Matching powers in a factorization for a sextic double well

(a) A particle on the line has H = −d²/dx² + V with V = x⁶/4 + 3x⁵ + 7x⁴ − 11x³ + 17x²/2 − 10x (ħ²/2m = 1). E₀ is its lowest energy. Choose the factorization so as to cancel as much of V as possible. Does it give E₀ exactly?
(b) As in (a), with V = x⁶ + 6x⁵ + 5x⁴ − 10x³ + 7x² − 10x.

Bounds are rounded outwards (lower ones down, upper ones up). Percentages come from the rounded numbers as printed.

(a) For real W(x), integrating ‖ψ′ + Wψ‖² by parts gives H = A†A + U, with A = d/dx + W and U = V + W′ − W². As A†A ≥ 0, E₀ ≥ inf U, and a number lies under U if the difference can be written with no negative term. Take W = ax³ + bx² + kx + s, and cancel the coefficients in U of
  x⁶: 1/4 − a² = 0, take a = 1/2
  x⁵: 3 − 2ab = 3 − b = 0, so b = 3
  x⁴: −2ak − b² + 7 = −k − 2 = 0, so k = −2
  x³: −2as − 2bk − 11 = 1 − s = 0, so s = 1

With W = x³/2 + 3x² − 2x + 1,
  W′ = 3x²/2 + 6x − 2 and W² = x⁶/4 + 3x⁵ + 7x⁴ − 11x³ + 10x² − 4x + 1
  U = −3
is constant. A annihilates χ = exp(−∫W), and χ = e^(−x⁴/8 − x³ + x² − x) has finite energy. So E₀ = −3 exactly.

For comparison: take ψ = φ = e^(−2(x − 1/2)²), so that ψ′/φ = 2 − 4x. Averaging over the normalized φ², x is Gaussian with mean 1/2 and variance 1/8, so ⟨x⟩ = 1/2, ⟨x²⟩ = 3/8, ⟨x³⟩ = 5/16, ⟨x⁴⟩ = 19/64, ⟨x⁵⟩ = 39/128 and ⟨x⁶⟩ = 173/512. Then
  kinetic = ⟨16x² − 16x + 4⟩ = 6 − 8 + 4 = 2
  potential = ⟨x⁶/4 + 3x⁵ + 7x⁴ − 11x³ + 17x²/2 − 10x⟩ = 173/2048 + 117/128 + 133/64 − 55/16 + 51/16 − 5 = −4451/2048
and E₀ ≤ 2 − 4451/2048 = −355/2048 < −0.1. That is too high by 12% of the zero-point energy (24.5).

(b) Take W = ax³ + bx² + kx + s, and cancel the coefficients in U of
  x⁶: 1 − a² = 0, take a = 1
  x⁵: 6 − 2ab = 6 − 2b = 0, so b = 3
  x⁴: −2ak − b² + 5 = −2k − 4 = 0, so k = −2
  x³: −2as − 2bk − 10 = 2 − 2s = 0, so s = 1

With W = x³ + 3x² − 2x + 1,
  W′ = 3x² + 6x − 2 and W² = x⁶ + 6x⁵ + 5x⁴ − 10x³ + 10x² − 4x + 1
  U = −3
is constant. A annihilates χ = exp(−∫W), and χ = e^(−x⁴/4 − x³ + x² − x) has finite energy. So E₀ = −3 exactly.

For comparison: take ψ = φ = e^(−5(x − 1/2)²/2), so that ψ′/φ = 5/2 − 5x. Averaging over the normalized φ², x is Gaussian with mean 1/2 and variance 1/10, so ⟨x⟩ = 1/2, ⟨x²⟩ = 7/20, ⟨x³⟩ = 11/40, ⟨x⁴⟩ = 97/400, ⟨x⁵⟩ = 37/160 and ⟨x⁶⟩ = 379/1600. Then
  kinetic = ⟨25x² − 25x + 25/4⟩ = 35/4 − 25/2 + 25/4 = 5/2
  potential = ⟨x⁶ + 6x⁵ + 5x⁴ − 10x³ + 7x² − 10x⟩ = 379/1600 + 111/80 + 97/80 − 11/4 + 49/20 − 5 = −3941/1600
and E₀ ≤ 5/2 − 3941/1600 = 59/1600 < 0.04. That is too high by 19% of the zero-point energy (16.0).